Replacing the long-range repulsion in a 12-dot piece of the triangular lattice by a short-range lower bound

The dots, with one orbital each, lie on a triangular grid:

   1   2   3   4   5
 6   7   8       9  10
  11  12

The 20 nearest-neighbour bonds are 1–2–3–4–5, 6–7–8, 9–10, 11–12, 1–6, 1–7, 2–7, 2–8, 3–8, 4–9, 5–9, 5–10, 6–11, 7–11, 7–12 and 8–12. The Hamiltonian is H = −t Σ hᵢⱼ + U Σ nᵢ↑nᵢ↓ + Σ Vᵢⱼnᵢnⱼ, where hᵢⱼ = Σσ (c†ᵢσ cⱼσ + h.c.) hops along a bond. Here t = 1 and U = 8, so energies are in units of t. The last sum has each pair of dots once. At r spacings apart, Vᵢⱼ is 4/r rounded to 0.01.

E₀ is the lowest energy of this finite extended Hubbard model with three electrons. How much of the repulsion can a short-range model keep, while staying below it as an operator?

Bounds are rounded outwards (lower ones down, upper ones up), and the uniform repulsion W is rounded down. Errors come from the printed numbers.

Up to one-body terms the repulsion is ½Σᵢⱼ Vᵢⱼnᵢnⱼ, with Vᵢᵢ = U. Some of its rows are:
dot 1: 8.00, 4.00, 2.00, 1.33, 1.00, 4.00, 4.00, 2.31, 1.11, 0.87, 2.31, 2.00
dot 2: 4.00, 8.00, 4.00, 2.00, 1.33, 2.31, 4.00, 4.00, 1.51, 1.11, 2.00, 2.31
dot 3: 2.00, 4.00, 8.00, 4.00, 2.00, 1.51, 2.31, 4.00, 2.31, 1.51, 1.51, 2.00
dot 4: 1.33, 2.00, 4.00, 8.00, 4.00, 1.11, 1.51, 2.31, 4.00, 2.31, 1.15, 1.51
dot 5: 1.00, 1.33, 2.00, 4.00, 8.00, 0.87, 1.11, 1.51, 4.00, 4.00, 0.92, 1.15
dot 6: 4.00, 2.31, 1.51, 1.11, 0.87, 8.00, 4.00, 2.00, 1.00, 0.80, 4.00, 2.31

Put xᵢ = nᵢ − ρᵢ, with ρ = (0.23, 0.27, 0.11, 0.13, 0.34, 0.27, 0.38, 0.24, 0.26, 0.28, 0.27, 0.22) rounded from the density of H's numerical ground state and adjusted so that Σxᵢ = 0; all eigenvalues below are on such neutral vectors. If V − W is positive semidefinite on them, dropping ½x·(V − W)x can only lower the energy. This is Onsager's argument, and it leaves the repulsion W and a one-body potential. The simpler model's ground state, tried in the full H, also gives an upper bound. A uniform on-site W can be as large as V's least eigenvalue, 2.483, whose charge pattern is (0.11, −0.36, 0.54, −0.47, 0.23, −0.13, 0.35, −0.26, 0.20, −0.17, −0.08, 0.04). With W = 2.48, the dropped term's mean in H's numerical ground state is spread over V's eigenvectors as follows.

eigenvalue v | ⟨x²⟩ along it | ½(v − 2.48)⟨x²⟩
2.483 | 0.2028 | 0.0003
2.618 | 0.2502 | 0.017
3.024 | 0.2846 | 0.077
3.460 | 0.2526 | 0.124
3.657 | 0.2630 | 0.155
4.006 | 0.2890 | 0.221
4.316 | 0.2306 | 0.212
5.867 | 0.1874 | 0.317
7.678 | 0.1792 | 0.466
9.322 | 0.1305 | 0.446
16.104 | 0.0184 | 0.125

A small semidefinite program then chooses, for each of three ranges, a W that is positive semidefinite on neutral vectors and makes that mean nearly least, and V − W ⪰ 0 is checked exactly after rounding. The longest-ranged W is not shown. The table has each entry where some W isn't 0.

dot or pair | V | W on-site | W up to one bond
1 | 8.00 | 2.90 | 5.65
2 | 8.00 | 2.31 | 5.28
3 | 8.00 | 2.29 | 4.45
4 | 8.00 | 0.60 | 3.92
5 | 8.00 | 3.93 | 5.65
6 | 8.00 | 2.55 | 5.46
7 | 8.00 | 2.91 | 5.28
8 | 8.00 | 2.21 | 4.99
9 | 8.00 | 3.89 | 5.00
10 | 8.00 | 2.99 | 6.52
11 | 8.00 | 2.60 | 5.42
12 | 8.00 | 2.91 | 5.52
1–2 | 4.00 | 0 | 1.83
1–6 | 4.00 | 0 | 1.94
1–7 | 4.00 | 0 | 1.57
2–3 | 4.00 | 0 | 1.50
2–7 | 4.00 | 0 | 1.47
2–8 | 4.00 | 0 | 1.58
3–4 | 4.00 | 0 | 1.10
3–8 | 4.00 | 0 | 1.31
4–5 | 4.00 | 0 | 1.07
4–9 | 4.00 | 0 | 0.70
5–9 | 4.00 | 0 | 1.47
5–10 | 4.00 | 0 | 2.20
6–7 | 4.00 | 0 | 1.59
6–11 | 4.00 | 0 | 1.77
7–8 | 4.00 | 0 | 1.44
7–11 | 4.00 | 0 | 1.60
7–12 | 4.00 | 0 | 1.57
8–12 | 4.00 | 0 | 1.71
9–10 | 4.00 | 0 | 1.93
11–12 | 4.00 | 0 | 1.92

Each interacting model's energy is certified by Cholesky factorization in every spin sector, in about 0.05 s. The best determinant found gives −3.591, which is 0.385 above the last row's upper bound. Errors are measured from that bound, as shares of this correlation energy.

W | largest eigenvalue of V − W | dropped term's mean in H's state | Σ⟨nᵢ↑nᵢ↓⟩ in the simpler model | E₀ ≥ | E₀ ≤ | lower bound's error
none (Hartree) | 16.10 | 4.998 | 0.23 | −9.707 | −1.572 | 1489%
uniform on-site | 13.62 | 2.160 | 0.12 | −6.465 | −2.526 | 646%
on-site | 13.27 | 1.808 | 0.14 | −6.312 | −2.134 | 607%
up to one bond | 6.36 | 0.373 | 0.05 | −4.373 | −3.942 | 103%
up to two bonds | 0.92 | 0.133 | 0.05 | −4.111 | −3.974 | 35%
all of V | 0.00 | 0.000 | 0.05 | −3.977 | −3.976 | –

Cutting V off in the fluctuations x, while keeping the one-body potential, isn't safe. Taking U alone or U and the bonds' Vᵢⱼ as W leaves least eigenvalues of −5.52 and −5.95 in V − W, and gives energies of about 0.038 and −3.574, both above E₀.